A one-dimensional mixture of three Bose gases and one Fermi gas with contact repulsion

Spinless particles fill an infinite line, with ħ = 1, total density 1 and pair potentials λc δ(x − x′). We bound the ground-state energy per particle, E, at λ = 0.05, 0.1, 0.5 and 10.

Species | Density | Mass | c with A | c with B | c with C | c with D
A (boson) | 0.1 | 1 | 8 | 1 | 2 | 1
B (boson) | 0.1 | 0.5 | 1 | 2 | 1 | 0
C (boson) | 0.1 | 1 | 2 | 1 | 2 | 2
D (fermion) | 0.7 | 2 | 1 | 0 | 2 | –

Bounds on E and e(γ) are rounded outwards (lower ones down, upper ones up). Gaps come from the printed numbers.

A Lieb–Liniger gas of density n, inverse mass μ and coupling g has the energy density μn³e(γ)/2, with γ = g/(μn). Here e rises from γ at weak coupling to π²/3, and is enclosed from its integral equation, at the unrounded γ. The lowest state of any symmetry is bosonic, so this is a lower bound for any set of species that share μ and g. Split H into such pieces, where the μ's of those that hold a species add to at most its 1/mass, and the g's of those that hold a pair to at most its λc. The pieces' energies add to a lower bound. Like fermions never meet, so their coupling counts as ∞.

λ | Piece | n | μ | g | γ | e(γ) ≥ | Energy
0.05 | ABC | 0.3 | 0.46 | 0.05 | 0.362 | 0.2782 | 0.00173
0.05 | ACD | 0.9 | 0.0061 | 0.05 | 9.11 | 2.243 | 0.00499
0.05 | A | 0.1 | 0.5339 | 0.3 | 5.62 | 1.864 | 0.00050
0.05 | B | 0.1 | 1.54 | 0.05 | 0.325 | 0.2529 | 0.00019
0.05 | D | 0.7 | 0.4939 | ∞ | ∞ | 3.289 | 0.27859
So E ≥ 0.2860. Unused coupling: CD 0.05.
0.1 | ABC | 0.3 | 0.57 | 0.1 | 0.585 | 0.4168 | 0.00321
0.1 | ACD | 0.9 | 0.011 | 0.1 | 10.1 | 2.317 | 0.00929
0.1 | A | 0.1 | 0.419 | 0.6 | 14.3 | 2.544 | 0.00053
0.1 | B | 0.1 | 1.43 | 0.1 | 0.699 | 0.4823 | 0.00034
0.1 | D | 0.7 | 0.489 | ∞ | ∞ | 3.289 | 0.27583
So E ≥ 0.2892. Unused coupling: CD 0.1.
0.5 | ABC | 0.3 | 0.94 | 0.5 | 1.77 | 0.9686 | 0.0123
0.5 | ACD | 0.9 | 0.0566 | 0.5 | 9.82 | 2.297 | 0.0474
0.5 | A | 0.1 | 0.0034 | 3 | 8820 | 3.288 | 6×10⁻⁶
0.5 | B | 0.1 | 1.06 | 0.5 | 4.72 | 1.720 | 0.0009
0.5 | D | 0.7 | 0.4434 | ∞ | ∞ | 3.289 | 0.2501
So E ≥ 0.310. Unused coupling: CD 0.5.
10 | ABC | 0.3 | 0.5 | 10 | 66.7 | 3.101 | 0.0209
10 | ACD | 0.9 | 0.5 | 10 | 22.2 | 2.773 | 0.5054
10 | B | 0.1 | 1.5 | 10 | 66.7 | 3.101 | 0.0023
So E ≥ 0.528. Unused coupling: AA 60, CD 10.

From above, a group of species shares one Lieb–Liniger wavefunction, with μ averaged over its particles and g over its pairs. Groups that overlap are independent, and add the mean field λc n n′ for each two of their species. Separate domains divide the line; n is then the density inside one, and its energy is weighted by its share.

λ | Group | Domain (share) | n | μ | g | γ | e(γ) ≤ | Energy
0.05 | A | 1 (1) | 0.1 | 1 | 0.4 | 4.00 | 1.585 | 0.00079
0.05 | B | 1 (1) | 0.1 | 2 | 0.1 | 0.500 | 0.3660 | 0.00037
0.05 | C | 1 (1) | 0.1 | 1 | 0.1 | 1.00 | 0.6393 | 0.00032
0.05 | D | 1 (1) | 0.7 | 0.5 | ∞ | ∞ | 3.290 | 0.28212
Mean field adds 0.01250, so E ≤ 0.2961.
0.1 | A | 1 (1) | 0.1 | 1 | 0.8 | 8.00 | 2.147 | 0.00107
0.1 | B | 1 (1) | 0.1 | 2 | 0.2 | 1.00 | 0.6393 | 0.00064
0.1 | C | 1 (1) | 0.1 | 1 | 0.2 | 2.00 | 1.051 | 0.00053
0.1 | D | 1 (1) | 0.7 | 0.5 | ∞ | ∞ | 3.290 | 0.28212
Mean field adds 0.02500, so E ≤ 0.3094.
0.5 | AC | 1 (1) | 0.2 | 1 | 1.75 | 8.75 | 2.214 | 0.0089
0.5 | B | 1 (1) | 0.1 | 2 | 1 | 5.00 | 1.769 | 0.0018
0.5 | D | 1 (1) | 0.7 | 0.5 | ∞ | ∞ | 3.290 | 0.2821
Mean field adds 0.1150, so E ≤ 0.408.
10 | A | 1 (0.13) | 10/13 | 1 | 80 | 104 | 3.167 | 0.0937
10 | B | 2 (0.75) | 2/15 | 2 | 20 | 75.0 | 3.122 | 0.0056
10 | D | 2 (0.75) | 14/15 | 0.5 | ∞ | ∞ | 3.290 | 0.5015
10 | C | 3 (0.12) | 5/6 | 1 | 20 | 24.0 | 2.807 | 0.0975
So E ≤ 0.699.

Method | λ = 0.05 | λ = 0.1 | λ = 0.5 | λ = 10
E ≥, pieces of one species (0.09 s per λ) | 0.2835 | 0.2843 | 0.286 | 0.288
E ≥, pieces of up to two species (0.1 s) | 0.2850 | 0.2871 | 0.300 | 0.415
E ≥, pieces of up to three species (0.1 s) | 0.2860 | 0.2892 | 0.310 | 0.528
E ≥, pieces of up to four species (0.1 s) | 0.2860 | 0.2892 | 0.310 | 0.528
E ≤, all independent | 0.2961 | 0.3094 | 0.412 | 2.789
E ≤, one group | 1.2338 | 1.2338 | 1.234 | 1.234
E ≤, all apart | 0.4204 | 0.4744 | 0.668 | 1.060
E ≤, best grouping | 0.2961 | 0.3094 | 0.408 | 0.699
best gap/upper bound | 3.4% | 6.5% | 24% | 24%